From D towards DQG, one inequality at a time: triplet LiAs, (4e, 5o)

The bond length is set to 2.42 Å. H is the Coulomb Hamiltonian of 4 electrons in the 5 natural orbitals of a ³A₂ CASSCF/cc-pVDZ solution, with 16 inner orbitals (9 a₁, 1 a₂, 3 b₁, 3 b₂) kept full. This finite model is defined by its integrals in double precision, and its lower bounds say nothing about the continuum.

Orbitals (C2v labels; main atomic weights; outer means beyond the valence shells):
1 (a₁): σ on As; As 4p 53%, As 4s 45%
2 (b₁), 3 (b₂): As 4pπ
4 (b₁), 5 (b₂): outer As dπ

The determinant Φ with occupations |21100⟩ and unpaired spins up lies at −2241.6170 hartree. E is H's lowest triplet eigenvalue, in millihartree (mEh) from there, and −E will be called the correlation energy. Starting from the D lower bound, how much does each short violated inequality of type Q or G buy?

Energy bounds are rounded outwards (lower ones down, upper ones up). The gaps and percentages that follow come from the printed numbers.

⟨H⟩ is linear in the one- and two-electron density matrices (the moments), so its minimum under conditions that every state obeys is a lower bound, here certified in interval arithmetic. The minimizing moments are called the optimum. With annihilators a, occupations n = a†a and their total N, ⟨B†B⟩ ≥ 0 for any linear combination B of monomials aa (D), a†a† (Q) or a†a (G). With S_z = S = 1, the sum rules are ⟨X(N↑ − 3)⟩ = ⟨X(N↓ − 1)⟩ = ⟨XS₊⟩ = 0 for X = 1 or a†a.

Full CI (12 ³A₂ functions) gives a state Ψ with the leading weights |21100⟩ 0.9879, |02110⟩ 0.0031, |01201⟩ 0.0031, |01120⟩ 0.0023, |01102⟩ 0.0023, |20011⟩ 0.0013 and occupations 1.978, 1.002, 1.002, 0.009, 0.009. Ψ proves E ≤ −12.4463 and is numerically exact, so a lower bound's gap to that is its own slack. D gives E ≥ −168.8, a gap of 1256% of the correlation energy, and DQG gives E ≥ −12.4501 (0.031%, in 0.1 s). Each step below finds a few monomials that expose a violation in the last optimum, imposes the condition on all their combinations (a small block of its matrix), and minimizes again. Progress is given as a share of the way from D to DQG. Moments are uncertified, and those of the D optimum include the occupations 1.995, 0.972, 0.972, 0.031, 0.031.

Step 1. The optimum violates G on orbitals 1 [σ on As] and 3 [As 4pπ]. For B = a†₁↑a₃↑, B†B = (1−n₁↑)n₃↑ = n₃↑ − n₁↑n₃↑ has the mean 0.011 in Ψ, but −0.716 in that optimum. Then E ≥ −160.7, up by 8.1, and 5.2% of the way.

Step 2. The optimum violates G on orbitals 1 [σ on As] and 2 [As 4pπ]. For B = a†₁↑a₂↑, B†B = (1−n₁↑)n₂↑ = n₂↑ − n₁↑n₂↑ has the mean 0.011 in Ψ, but −1.214 in that optimum. Then E ≥ −92.4, up by 68.3, and 49% of the way.

Step 3. The optimum violates G on orbitals 1 [σ on As] and 2 [As 4pπ]. Take B₁ = a†₁↓a₂↓ and B₂ = a†₂↑a₁↑.
rounded mean of | Ψ | after step 2
B₁†B₁ = (1−n₁↓)n₂↓ = n₂↓ − n₁↓n₂↓ | 0.003 | 0.077
B₂†B₂ = n₁↑(1−n₂↑) = n₁↑ − n₁↑n₂↑ | 0.001 | 0.001
B₁†B₂ = a†₂↓a₁↓a†₂↑a₁↑ = a†₂↑a†₂↓a₁↓a₁↑ | 0.000 | −0.409
In the last column the cross term's size exceeds the Cauchy–Schwarz limit √(0.077×0.001) = 0.009. For B = B₁ + B₂, ⟨B†B⟩ = 0.077 + 0.001 − 2×0.409 = −0.740, against 0.004 in Ψ. Then E ≥ −75.2, up by 17.2, and 60% of the way.

Step 4. The optimum violates G on orbitals 1 [σ on As] and 3 [As 4pπ]. Take B₁ = a†₁↓a₃↓ and B₂ = a†₃↑a₁↑.
rounded mean of | Ψ | after step 3
B₁†B₁ = (1−n₁↓)n₃↓ = n₃↓ − n₁↓n₃↓ | 0.003 | 0.091
B₂†B₂ = n₁↑(1−n₃↑) = n₁↑ − n₁↑n₃↑ | 0.001 | 0.002
B₁†B₂ = a†₃↓a₁↓a†₃↑a₁↑ = a†₃↑a†₃↓a₁↓a₁↑ | 0.000 | −0.454
In the last column the cross term's size exceeds the Cauchy–Schwarz limit √(0.091×0.002) = 0.013. For B = B₁ + B₂, ⟨B†B⟩ = 0.091 + 0.002 − 2×0.454 = −0.815, against 0.004 in Ψ. Then E ≥ −49.0, up by 26.2, and 77% of the way.

Step 5. The optimum violates G on orbitals 1 [σ on As], 2 [As 4pπ] and 4 [outer As dπ]. Take B₁ = a†₁↓a₄↓ and B₂ = a†₂↑a₁↑.
rounded mean of | Ψ | after step 4
B₁†B₁ = (1−n₁↓)n₄↓ = n₄↓ − n₁↓n₄↓ | 0.002 | 0.024
B₂†B₂ = n₁↑(1−n₂↑) = n₁↑ − n₁↑n₂↑ | 0.001 | 0.005
B₁†B₂ = a†₄↓a₁↓a†₂↑a₁↑ = a†₂↑a†₄↓a₁↓a₁↑ | 0.000 | 0.236
In the last column the cross term's size exceeds the Cauchy–Schwarz limit √(0.024×0.005) = 0.011. For B = B₁ − B₂, ⟨B†B⟩ = 0.024 + 0.005 − 2×0.236 = −0.443, against 0.003 in Ψ. Then E ≥ −39.9, up by 9.1, and 82% of the way.

Step 6. The optimum violates G on orbitals 1 [σ on As], 3 [As 4pπ] and 5 [outer As dπ]. Take B₁ = a†₁↓a₅↓ and B₂ = a†₃↑a₁↑.
rounded mean of | Ψ | after step 5
B₁†B₁ = (1−n₁↓)n₅↓ = n₅↓ − n₁↓n₅↓ | 0.002 | 0.027
B₂†B₂ = n₁↑(1−n₃↑) = n₁↑ − n₁↑n₃↑ | 0.001 | 0.009
B₁†B₂ = a†₅↓a₁↓a†₃↑a₁↑ = a†₃↑a†₅↓a₁↓a₁↑ | 0.000 | 0.248
In the last column the cross term's size exceeds the Cauchy–Schwarz limit √(0.027×0.009) = 0.016. For B = B₁ − B₂, ⟨B†B⟩ = 0.027 + 0.009 − 2×0.248 = −0.460, against 0.003 in Ψ. Then E ≥ −29.5, up by 10.4, and 89% of the way.

Step 7. The optimum violates Q on orbitals 2, 3 [As 4pπ] and 4 [outer As dπ]. Take B₁ = a†₂↑a†₃↑ and B₂ = a†₃↑a†₄↑.
rounded mean of | Ψ | after step 6
B₁†B₁ = (1−n₂↑)(1−n₃↑) = 1 − n₂↑ − n₃↑ + n₂↑n₃↑ | 0.001 | 0.012
B₂†B₂ = (1−n₃↑)(1−n₄↑) = 1 − n₃↑ − n₄↑ + n₃↑n₄↑ | 0.000 | 0.004
B₁†B₂ = (1 − n₃↑)a†₄↑a₂↑ | 0.000 | 0.105
In the last column the cross term's size exceeds the Cauchy–Schwarz limit √(0.012×0.004) = 0.007. For B = B₁ − B₂, ⟨B†B⟩ = 0.012 + 0.004 − 2×0.105 = −0.194, against 0.001 in Ψ. Then E ≥ −28.6, up by 0.9, and 90% of the way.

Step 8. The optimum violates Q on orbitals 1 [σ on As], 3 [As 4pπ] and 5 [outer As dπ]. Take B₁ = a†₁↑a†₃↑ and B₂ = a†₁↑a†₅↑.
rounded mean of | Ψ | after step 7
B₁†B₁ = (1−n₁↑)(1−n₃↑) = 1 − n₁↑ − n₃↑ + n₁↑n₃↑ | 0.000 | 0.002
B₂†B₂ = (1−n₁↑)(1−n₅↑) = 1 − n₁↑ − n₅↑ + n₁↑n₅↑ | 0.005 | −0.003
B₁†B₂ = −(1 − n₁↑)a†₅↑a₃↑ | 0.000 | 0.109
The last column's −0.003 for B₂ is already impossible, and the cross term makes it worse. For B = B₁ − B₂, ⟨B†B⟩ = 0.002 − 0.003 − 2×0.109 = −0.219, against 0.005 in Ψ. Then E ≥ −27.3, up by 1.3, and 91% of the way.

Step 9. The optimum violates G on orbital 1 [σ on As]. For B = a†₁↑a₁↓, B†B = (1−n₁↑)n₁↓ = n₁↓ − n₁↑n₁↓ has the rounded mean 0.000 in Ψ, but −0.039 in that optimum. Then E ≥ −26.9, up by 0.4, and 91% of the way.

Step 10. The optimum violates G on orbitals 1 [σ on As] and 2 [As 4pπ]. Take B₁ = a†₂↑a₁↓ and B₂ = a†₁↑a₂↓.
rounded mean of | Ψ | after step 9
B₁†B₁ = n₁↓(1−n₂↑) = n₁↓ − n₁↓n₂↑ | 0.001 | 0.000
B₂†B₂ = (1−n₁↑)n₂↓ = n₂↓ − n₁↑n₂↓ | 0.003 | −0.005
B₁†B₂ = a†₁↓a₂↑a†₁↑a₂↓ = −a†₁↑a†₁↓a₂↓a₂↑ | 0.000 | 0.018
The last column's −0.005 for B₂ is already impossible, and the cross term makes it worse. For B = B₁ − B₂, ⟨B†B⟩ = 0.000 − 0.005 − 2×0.018 = −0.041, against 0.004 in Ψ. Then E ≥ −26.5, up by 0.4, and 91% of the way.

Some later steps, taken in the same way:
step | type | the block's lowest eigenvalue | E ≥ | of the way | gap over −E
15 | G | −0.0093 | −23.1 | 93% | 86%
20 | Q | −0.010 | −18.2 | 96% | 46%
30 | G | −0.0024 | −13.7 | 99.2% | 10%
40 | G | −0.00058 | −13.0 | 99.6% | 4.4%

At step 10, withdrawing the block of step 1, 2, 3, 4, 5, 6, 7, 8, 9 or 10 would cost under 0.1, 0.7, under 0.1, 12.4, 10.8, 8.9, 1.5, 1.6, 0.8 or 0.4 mEh. After step 40, the whole matrices still have an eigenvalue of −0.0018 in Q and −0.0026 in G.